A one-dimensional cluster A₄B with contact forces

The real line holds four bosons A of mass 1 and one particle B of mass 5. H = Σpᵢ²/2mᵢ + Σgᵢⱼδ(xᵢ − xⱼ) over ten pairs (ħ = 1), where g(AA) = −2 and g(AB) = −3. Is A₄B stable, and where is the bottom E of its spectrum?

Decimal bounds, including those on the margin of stability, are rounded outwards (lower ones down, upper ones up). Percentages come from the printed bounds.

A pair of reduced mass μ has the cusp exp(−κ|x|), with κ = −μg: κ(AA) = 2 × 1/2 = 1 and κ(AB) = 3 × 5/6 = 5/2. So A₂ is bound at −½ × 1 × 2 = −1 and AB is bound at −½ × 5/2 × 3 = −15/4.

Hall–Post: the internal kinetic energy is the sum of the pairs' relative ones with weights (mᵢ + mⱼ)/9, and each weight divides that pair's energy. That gives E ≥ −6 × 1/(2/9) − 4 × (15/4)/(2/3) = −99/2 = −49.5000.

Barta: E is at least the least Hψ/ψ of any positive ψ. The product ψ of the ten cusps cancels every δ, and decays in each gap at the rate a = Σκ of the pairs spanning it. With vᵢ = −∂ᵢ ln ψ/mᵢ, the three orderings up to reflection have
ordering | a | v | Hψ/ψ = −Σ½mv² | probability
AAAAB | 11/2, 9, 21/2, 10 | −11/2, −7/2, −3/2, 1/2, 2 | −121/8 − 49/8 − 9/8 − 1/8 − 10 = −65/2 | 33/128
AAABA | 11/2, 9, 21/2, 11/2 | −11/2, −7/2, −3/2, 1, 11/2 | −121/8 − 49/8 − 9/8 − 5/2 − 121/8 = −40 | 15/32
AABAA | 11/2, 9, 9, 11/2 | −11/2, −7/2, 0, 7/2, 11/2 | −121/8 − 49/8 − 49/8 − 121/8 = −85/2 | 35/128
The least value, in AABAA, proves E ≥ −85/2 = −42.5000. The probabilities go as 1/Πa, halved for AABAA with no separate mirror image, and averaging gives E ≤ −155/4 = −38.7500.

The v need not be a gradient. Squaring ∂ᵢ + mᵢvᵢ proves E ≥ −max Σ½mv² whenever the separation speeds of two neighbours, before and after their exchange, add up to at least −2g: 4 for AA and 6 for AB. The optimum rounds to this, with v reversed and negated in mirror images.
ordering | v | Σ½mv²
AAAAB | −5.83, −3.83, −1.83, 0.17, 2.27 | 38.90005
AAABA | −5.57, −3.57, −1.57, 1.13, 5.03 | 38.96005
AABAA | −5.3, −3.3, 0, 3.3, 5.3 | 38.98
In AAABA, for instance, AA has 2 × 2 = 4, AB has 2.7 + 3.3 = 6 with AABAA and BA has 3.9 + 2.1 = 6 with AAAAB. Hence E ≥ −38.98.

For an upper bound, let the rate in a gap depend freely on the two groups that it separates: a = 5.4 for A–A₃B, 10.7 for B–A₄, 8.9 for A₂–A₂B and 10.7 for AB–A₃.
ordering | probability, rounded to sum to 1 | v | Σ½mv² | contacts Σga
AAAAB | 0.2396 | −5.4, −3.5, −1.8, 0, 2.14 | 33.77 | −10.8 − 17.8 − 21.4 − 32.1 = −82.1
AAABA | 0.4749 | −5.4, −3.5, −1.8, 1.06, 5.4 | 39.71 | −10.8 − 17.8 − 32.1 − 16.2 = −76.9
AABAA | 0.2855 | −5.4, −3.5, 0, 3.5, 5.4 | 41.41 | −10.8 − 26.7 − 26.7 − 10.8 = −75
The unrounded entries give E ≤ −38.8292, and sums of 3, 8 and 24 such functions, with identical particles told apart and then symmetrized, give −38.8587, −38.8856 and −38.8880 (8.0 s).

Against E ≤ −38.8880, relative gaps are 27% for Hall–Post, 9.3% for Barta and 0.17% for the unrounded v, whose bound is −38.9532 (10 ms). Uncertified, the optimum's multipliers (and the trial state) give probability 0.484 (0.480) to AAABA, 0.301 (0.292) to AABAA and 0.215 (0.228) to AAAAB, while ⟨δ⟩ is 2.68 (2.67) for AA and 3.81 (3.82) for AB.

The same bound on the fragments gives thresholds of at least −22.2299 for A + A₃B, at least −11.8282 for A₂ + A₂B, −10 for B + A₄ and −31/4 for AB + A₃. So A₄B is stable, by at least 16.6581, or about 43% of |E|.